Cutting a C₂₄H₁₆ hydrocarbon with five hexagons into fragments: lower bounds in the extended Hubbard model

The molecule is C₂₄H₁₆, with the SMILES C=C1C=CC2=CC3=CC=CC=C3C3=CC(C4=CC=CC=C4)=CC1=C23. Its 24 carbons, numbered in that order, have one π orbital each, and the 28 bonds are 1–2–…–21, 22–23–24, 2–23, 5–24, 7–12, 13–24, 15–22 and 16–21. The Hamiltonian is H = −Σ tᵢⱼhᵢⱼ + U Σ nᵢ↑nᵢ↓ + V Σ (nᵢ − 1)(nⱼ − 1), where hᵢⱼ = Σσ (c†ᵢσ cⱼσ + h.c.) hops along a bond. The hopping tᵢⱼ is 1.1 on 1–2 and 3–4, 0.9 on 2–3, 2–23, 4–5 and 15–16, and 1 on the other bonds, with U = 3 and V = 1 on the bonds.

We bound E₀, the lowest energy of this finite lattice model with 24 π electrons, using interacting pieces of at most six atoms.

Bounds are rounded outwards (lower ones down, upper ones up, after a tiny safety margin that can shift even round values). Gaps and percentages come from the printed numbers.

From above, the best determinant found, which breaks spin symmetry with |n↑ − n↓| up to 0.50, gives −20.458 and a matrix-product state of bond dimension 300 gives E₀ ≤ −22.433, with a hopping energy of −31.3. For a lower bound, put xᵢ = nᵢ − 1 and qᵢ = xᵢ²/2. Since Σxᵢ = 0, the on-site terms equal 3Σqᵢ. If H is cut into pieces, E₀ is at least the sum of their lowest eigenvalues, each taken over all electron numbers N and spins S (Anderson's bound).

Start with the bonds. Each term is shared equally among those of the 28 pieces that contain it. Like pieces share a row.

piece | how many | N, S | energy ≥
−1.1h₁₂ + 3q₁ + q₂ + x₁x₂ | 1 | 2, 0 | −1.7562
−0.9h₂₃ + q₂ + 1.5q₃ + x₂x₃ | 2 | 2, 0 | −1.6794
−0.9h₂,₂₃ + q₂ + q₂₃ + x₂x₂₃ | 2 | 2, 0 | −1.8001
−1.1h₃₄ + 1.5(q₃ + q₄) + x₃x₄ | 1 | 2, 0 | −1.9642
−h₅₆ + q₅ + (3/2)q₆ + x₅x₆ | 10 | 2, 0 | −1.8790
−h₅,₂₄ + q₅ + q₂₄ + x₅x₂₄ | 5 | 2, 0 | −2.0001
−h₈₉ + (3/2)(q₈ + q₉) + x₈x₉ | 7 | 2, 0 | −1.7656

So E₀ ≥ −1.7562 − 2×1.6794 − 2×1.8001 − 1.9642 − 10×1.8790 − 5×2.0001 − 7×1.7656 = −51.8291. The pieces' ground states disagree: ⟨q₂⟩ is 0.195 in {1, 2} but 0.250 in {2, 23} (the symmetry-averaged trial state has 0.183). Moving a little of a term to the piece where it contributes the higher energy raises the sum.

The next table tunes the shares, then adds a free-electron piece that spans the whole graph (its minimum is −Σ|one-electron levels|), and then lets overlapping pieces trade terms Sᵢ·Sⱼ, xᵢxⱼ and longer hops that cancel in the sum. A piece that lies inside a larger one is dropped. A linking piece is a bond that those rings miss, with its neighbours if that makes at most six.

pieces | how many | atoms in each | equal | tuned | free piece | trades | gap/hopping energy | seconds
bonds | 28 | 2 | −51.83 | −51.75 | −32.02 | −32.02 | 31% | 6.5
stars (an atom and its neighbours) | 23 | 3–4 | −29.40 | −25.98 | −25.83 | −25.75 | 11% | 9.9
connected triples | 41 | 3 | −33.24 | −30.24 | −27.42 | −27.23 | 15% | 21
hexagons with linking pieces | 7 | 4–6 | −27.86 | −26.66 | −25.30 | −25.09 | 8.5% | 42
connected sets of four | 69 | 4 | −33.55 | −25.75 | −25.62 | −24.74 | 7.4% | 200
bonds with all their neighbours | 27 | 4–6 | −29.50 | −25.29 | −25.20 | −23.85 | 4.5% | 150

For the bonds with all their neighbours, the three steps remove 60%, 1% and 19% of the equal shares' gap. The connected sets of four end above the hexagons with linking pieces, although the latter have up to six atoms.

Here is a whole certificate on the hexagons with linking pieces, with the shares from the column “free piece” rounded. A piece's slack is its mean in the trial state less its bound.

piece | copies | N, S | energy ≥ | slack
−1.1h₁₂ − 0.6(h₂₃ + h₂,₂₃) + 3(q₁ + q₂) + 0.1q₃ + 0.4q₂₃ + x₁x₂ + x₂x₂₃ + 0.6x₂x₃ | 1 | 4, 1 | −1.987 | 0.172
−0.3h₂₃ − 1.1h₃₄ − 0.6h₄₅ − 0.1h₅,₂₄ + 2.9q₃ + 3q₄ + 1.6q₅ + 0.7q₂₄ + 0.4x₂x₃ + x₃x₄ + x₄x₅ + 0.6x₅x₂₄ + 0.1x₂₃x₂₄ | 1 | 5, 1/2 or 7, 1/2 | −1.844 | 0.346
−0.5h₅₆ − 0.2(h₅,₂₄ + h₇,₁₂) − 0.4h₆₇ − 0.1h₁₃,₂₄ + 1.4q₅ + 3q₆ + 1.2q₇ + 1.1q₁₂ + 0.9q₁₃ + 0.5q₂₄ + x₅x₆ + x₆x₇ + x₁₂x₁₃ + 0.4x₅x₂₄ + 0.1x₁₃x₂₄ | 1 | 6, 0 | −1.018 | 0.500
−0.5h₇₈ − 0.1h₇,₁₂ − (h₈₉ + h₉,₁₀) − 0.8h₁₀,₁₁ − 0.4h₁₁,₁₂ + 1.8q₇ + 3(q₈ + q₉ + q₁₀ + q₁₁) + 1.9q₁₂ + x₇x₈ + x₇x₁₂ + x₈x₉ + x₉x₁₀ + x₁₀x₁₁ + x₁₁x₁₂ | 1 | 6, 0 | −3.052 | 0.316
−0.3(h₁₃,₁₄ + h₂₃,₂₄) − 0.2h₁₃,₂₄ − 0.4(h₁₄,₁₅ + h₁₅,₂₂) − 0.5h₂₂,₂₃ + 2.1q₁₃ + 2.4q₁₄ − 0.1q₁₅ + 2.6(q₂₂ + q₂₃) + 1.8q₂₄ + x₁₃x₁₄ + x₂₂x₂₃ + 0.9(x₁₃x₂₄ + x₂₃x₂₄) + 0.2x₁₄x₁₅ + 0.3x₁₅x₂₂ | 1 | 6, 0 | −1.468 | 0.498
−0.4(h₁₄,₁₅ + h₁₅,₂₂) − 0.7h₁₅,₁₆ − 0.5(h₁₆,₁₇ + h₁₆,₂₁) + 0.6q₁₄ + 3.1q₁₅ + 2.8q₁₆ + 0.1(q₁₇ + q₂₁) + 0.4q₂₂ + 0.8x₁₄x₁₅ + x₁₅x₁₆ + 0.7x₁₅x₂₂ + 0.5(x₁₆x₁₇ + x₁₆x₂₁) | 1 | 5, 1/2 or 7, 1/2 | −2.006 | 0.305
−0.4(h₁₆,₁₇ + h₁₆,₂₁) − (h₁₇,₁₈ + h₁₈,₁₉ + h₁₉,₂₀ + h₂₀,₂₁) + 0.2q₁₆ + 2.9(q₁₇ + q₂₁) + 3(q₁₈ + q₁₉ + q₂₀) + 0.5(x₁₆x₁₇ + x₁₆x₂₁) + x₁₇x₁₈ + x₁₈x₁₉ + x₁₉x₂₀ + x₂₀x₂₁ | 1 | 6, 0 | −4.241 | 0.108
−0.3(h₂,₂₃ + h₄₅) − 0.5(h₅₆ + h₇₈ + h₂₂,₂₃) − 0.7(h₅,₂₄ + h₇,₁₂ + h₁₃,₁₄ + h₁₃,₂₄ + h₂₃,₂₄) − 0.6(h₆₇ + h₁₁,₁₂) − 0.2(h₁₀,₁₁ + h₁₄,₁₅ + h₁₅,₁₆ + h₁₅,₂₂) − h₁₂,₁₃ − 0.1(h₁₆,₁₇ + h₁₆,₂₁) | 1 | free | −9.764 | 0.702

So E₀ ≥ −1.987 − 1.844 − 1.018 − 3.052 − 1.468 − 2.006 − 4.241 − 9.764 = −25.380. The slacks add up to 2.947, which is this certificate's gap, and 24% of that lies in the free piece. The best entry in the table of all the cuts gives −23.85 ≤ E₀ ≤ −22.433.